Weighted cluster bounds for the extended Hubbard model on a chain with hexagons and four sites per cell at n = 1/2

Spin-½ electrons move on an infinite one-dimensional lattice with sites A, B, C and D in each cell. Each cell's bonds, with the far end's cell offset in brackets, are of four types:
  α: A–B
  β: B–C
  γ: C–D
  δ: A–C(1), C–A(1)
Coordination numbers are 3 for A, 2 for B, 4 for C, and 1 for D.

  H = Σ_bonds [−t T_ij + V n_i n_j] + Σ_sites U d_i,

with T_ij = Σ_σ (c†_iσ c_jσ + h.c.), n_i = n_i↑ + n_i↓ and d_i = n_i↑ n_i↓. Here t = 1, V = 1 and U = 8. There are n = 1/2 electrons per site, or 2 per cell, and e is the ground-state energy per site. How well do clusters of 2 to 8 sites bound e from below?

Bounds are rounded outwards (lower ones down, upper ones up), and levels are rounded down unless marked “about”. Unless stated otherwise, gaps and percentages come from the printed numbers.

Single bonds. Sharing each site's terms equally among its bonds writes H as a sum of two-site operators h.
  α, 1 per cell (1 = A, 2 = B): h = −T_12 + n_1 n_2 + (8/3) d_1 + 4 d_2. With N = 0 to 4 electrons the lowest levels are 0, −1, −0.1808, 16/3 − (1/3)√13 ≥ 4.1314 and 32/3.
  β, 1 per cell (1 = B, 2 = C): h = −T_12 + n_1 n_2 + 4 d_1 + 2 d_2. The levels are 0, −1, −0.3235, 5 − √2 ≥ 3.5857 and 10.
  γ, 1 per cell (1 = C, 2 = D): h = −T_12 + n_1 n_2 + 2 d_1 + 8 d_2. The levels are 0, −1, −0.1676, 7 − √10 ≥ 3.8377 and 14.
  δ, 2 per cell (1 = A, 2 = C): h = −T_12 + n_1 n_2 + (8/3) d_1 + 2 d_2. The levels are 0, −1, −0.4553, 13/3 − (1/3)√10 ≥ 3.2792 and 26/3.
The minima add, so e ≥ [−1 − 1 − 1 + 2 × (−1)]/4 = −1.2500.

Upper bounds come from trial states. Uncorrelated sites, filled at random so as to minimize just the on-site terms, have energy 0.3125. A Hartree–Fock state in a doubled cell (local spins up to 0.37, hardly any net spin) gives e ≤ −0.5017. Matrix-product states of bond dimension 16, 40 and 100 give e ≤ −0.5327, −0.5447 and −0.5501. A gap is the distance from a lower bound to −0.5501, relative to the energy 0.3125 + 0.5501 = 0.8626 gained over the uncorrelated sites.

Anderson's clusters. Averaging a ground state over the lattice's symmetries keeps its energy and gives equivalent terms equal means. So if a cluster operator h has the same total coefficient, for each type of term, as one cell of H − μ Σ n_i, then 4e − 2μ = ⟨h⟩, which is at least the lowest level λ of h over all sectors of particle number and Sᶻ. Each bound has its own best μ, and a cluster's means refer to a mixture of the lowest states of h with the right density. Several clusters (I, II, …) may share h, and then their λ add. In equal sharing, each of them counts once for every symmetric copy that it has per cell. The table gives the lower bound on e when each total is shared equally, and when the shares are optimized. Sites are named by position, so B1 is site B of cell 1.
row | sites | shape | bonds | largest sector | equal weights | optimized | gap | seconds
(a) | A0 B0 C0; A0 C1 D1 | path; path | 1α 1β; 1γ 1δ | 9 | −0.9239 | −0.9125 | 42% | <0.1
(b) | A0 B0 C0 D0; A0 B0 C0 A1 | path; path | 1α 1β 1γ; 1α 1β 1δ | 36 | −1.0157 | −1.0117 | 54% | 0.2
(c) | A0 B0 C0 D0; C0 A1 B1 C2 | path; star | 1α 1β 1γ; 1α 2δ | 36 | −0.9134 | −0.8416 | 34% | 0.2
(d) | A0 B0 C0 D0 A1 | tree | 1α 1β 1γ 1δ | 100 | −0.8227 | −0.8167 | 31% | 0.1
(e) | A0 B0 C0 D0 A1 B1 | tree | 2α 1β 1γ 1δ | 400 | −0.7850 | −0.7503 | 23% | 0.5
(f) | A0 A1 B1 C1 D1 A2 | tree | 1α 1β 1γ 2δ | 400 | −0.7417 | −0.7337 | 21% | 0.3
(g) | A0 B0 C0 D0 A1 B1 C1 | 6-ring, one dangling site | 2α 2β 1γ 2δ | 1225 | −0.7352 | −0.7104 | 19% | 2
(h) | A0 B1 C1 D1 A2 B2 C3 | tree | 1α 1β 1γ 3δ | 1225 | −0.7512 | −0.6745 | 14% | 2
(i) | A0 B0 C0 D0 A1 B1 C1 D1 | 6-ring, two dangling sites | 2α 2β 2γ 2δ | 4900 | −0.7079 | −0.7079 | 18% | 4
With equal weights (b) and (h) each lose to some smaller cluster. Optimized, (h) with 7 sites beats every equal-weight row. At equal size, optimized (h) beats (g) despite having fewer bonds.

Number the sites as listed, from 1. Row (a) has bonds α 12, β 23 in I and γ 23, δ 12 in II. Its optimized weights, at μ = 0, round to
  h on I = −T_12 − T_23 + 3.04 d_1 + 8 d_2 + 1.64 d_3 + n_1 n_2 + n_2 n_3 − 0.07 n_1 + 0.04 n_3.
  h on II = −T_23 − 2 T_12 + 4.96 d_1 + 6.36 d_2 + 8 d_3 + n_2 n_3 + 2 n_1 n_2 + 0.07 n_1 − 0.04 n_2.
With 0, 1, 2, … electrons the lowest levels are about 0.00, −1.423, −1.424, −0.06, 2.68, 8.37, 20.62 on I; 0.00, −2.229, −2.224, 0.19, 7.80, 17.88, 31.38 on II. The proved minima give e ≥ [−1.4241 − 2.2288]/4 ≥ −0.9133. A separate certificate, not shown, has less rounded coefficients, and its own minima over all particle numbers give −0.9125.

Row (e) has bonds α 12 56, β 23, γ 34, δ 35. Its optimized weights, at μ = 0.5, round to
  h = −0.34 T_12 − 0.66 T_56 − T_23 − T_34 − 2 T_35 − 0.06 d_1 + 8.06 d_5 + 5.72 d_2 + 2.28 d_6 + 8 d_3 + 8 d_4 − 0.21 n_1 n_2 + 1.21 n_5 n_6 + n_2 n_3 + n_3 n_4 + 2 n_3 n_5 + 0.25 n_1 − 0.75 n_5 − 0.02 n_2 − 0.48 n_6 − 0.5 n_3 − 0.5 n_4.
The levels are about 0.00, −3.07, −4.001, −4.001, −4.002, −3.77, −3.04, −0.74, 3.40, 9.80, 18.21, 31.02, 48.00. The proved minimum gives e ≥ [−4.0019 + 0.5 × 2]/4 ≥ −0.7505. A separate certificate with less rounded coefficients gives −0.7503.

Row (f) has bonds α 23, β 34, γ 45, δ 14 46. Its optimized weights, at μ = 0.33, round to
  h = −T_23 − T_34 − T_45 − 2(T_14 + T_46)/2 + 7.49(d_1 + d_6)/2 + 0.51 d_2 + 8 d_3 + 8 d_4 + 8 d_5 + n_2 n_3 + n_3 n_4 + n_4 n_5 + 2(n_1 n_4 + n_4 n_6)/2 − 0.57(n_1 + n_6)/2 + 0.24 n_2 − 0.33 n_3 − 0.33 n_4 − 0.33 n_5.
The levels are about 0.00, −2.38, −3.42, −3.595, −3.25, −2.74, −0.71, 2.76, 6.55, 12.76, 21.63, 33.13, 49.36. The proved minimum gives e ≥ [−3.5948 + 0.33 × 2]/4 = −0.7337.

Row (h) has bonds α 56, β 23, γ 34, δ 13 35 57. In its certificate, at μ = 0.43, h is the sum over rows of the coefficient times the average of the operators.
operators | equal share | mean at equal shares (uncertified) | optimized coefficient, rounded
T_ij on δ bonds, total −2:
  T_13 | 1/3 | 0.85 | −0.29
  T_35 | 1/3 | 0.37 | −1.39
  T_57 | 1/3 | 0.79 | −0.32
d_i on A, total 8:
  d_1 | 1/2 | 0.004 | 0.5
  d_5 | 1/2 | 0.02 | 7.5
d_i on B, total 8:
  d_2 | 1/2 | 0.01 | 4.94
  d_6 | 1/2 | 0.01 | 3.06
d_i on C, total 8:
  d_3 | 1/2 | 0.06 | 7.71
  d_7 | 1/2 | 0.005 | 0.29
n_i n_j on δ bonds, total 2:
  n_1 n_3 | 1/3 | 0.14 | 1.02
  n_3 n_5 | 1/3 | 0.23 | 0.41
  n_5 n_7 | 1/3 | 0.15 | 0.57
n_i on A, total −0.43:
  n_1 | 1/2 | 0.40 | −0.46
  n_5 | 1/2 | 0.47 | 0.03
n_i on B, total −0.43:
  n_2 | 1/2 | 0.48 | −0.3
  n_6 | 1/2 | 0.58 | −0.13
n_i on C, total −0.43:
  n_3 | 1/2 | 0.56 | −0.25
  n_7 | 1/2 | 0.54 | −0.18
The terms that leave no choice add −T_56 − T_23 − T_34 + 8 d_4 + n_5 n_6 + n_2 n_3 + n_3 n_4 − 0.43 n_4.
The levels are about 0.00, −2.34, −3.47, −3.557, −3.558, −3.50, −3.19, −2.84, −1.49, 1.68, 6.70, 12.87, 21.51, 33.40, 48.56. The proved minimum gives e ≥ [−3.5585 + 0.43 × 2]/4 ≥ −0.6747. A separate certificate with less rounded coefficients gives −0.6745. Equal weights let ⟨T_13⟩ exceed ⟨T_35⟩ by 0.48, and the optimum brings both to about 0.58.

Reweighting (h) gains 0.0767, or 38% of its gap at equal weights. By the unrounded bounds of separate runs, reweighting only T_ij gives 40% of that gain, only d_i gives 32%, only n_i n_j gives 7% and only n_i gives 6%. Reweighting all but T_ij gives 49%, all but d_i gives 53%, all but n_i n_j gives 99% and all but n_i gives 97%.

The gap 0.1244 of (h) splits among the terms of H by the difference of their uncertified means:
term | coefficient per site | mean in the bound | in the best trial state | part of the gap
T_ij on α bonds | −0.25 | 0.8772 | 0.8125 | 0.016
T_ij on β bonds | −0.25 | 0.8472 | 0.4574 | 0.097
T_ij on γ bonds | −0.25 | 0.8436 | 0.8289 | 0.004
T_ij on δ bonds | −0.5 | 0.5776 | 0.4546 | 0.062
d_i on A | 2 | 0.0090 | 0.0065 | −0.005
d_i on B | 2 | 0.0057 | 0.0033 | −0.005
d_i on C | 2 | 0.0226 | 0.0114 | −0.022
d_i on D | 2 | 0.0031 | 0.0018 | −0.003
n_i n_j on α bonds | 0.25 | 0.0814 | 0.0862 | 0.001
n_i n_j on β bonds | 0.25 | 0.1382 | 0.1425 | 0.001
n_i n_j on γ bonds | 0.25 | 0.1526 | 0.1078 | −0.011
n_i n_j on δ bonds | 0.5 | 0.1652 | 0.1435 | −0.011

Result: −0.6745 ≤ e ≤ −0.5501, a gap of 14%. The lower bound comes from the separate certificate for row (h). The best mean-field energy found, −0.5017, is too high by 0.0484 to 0.1728.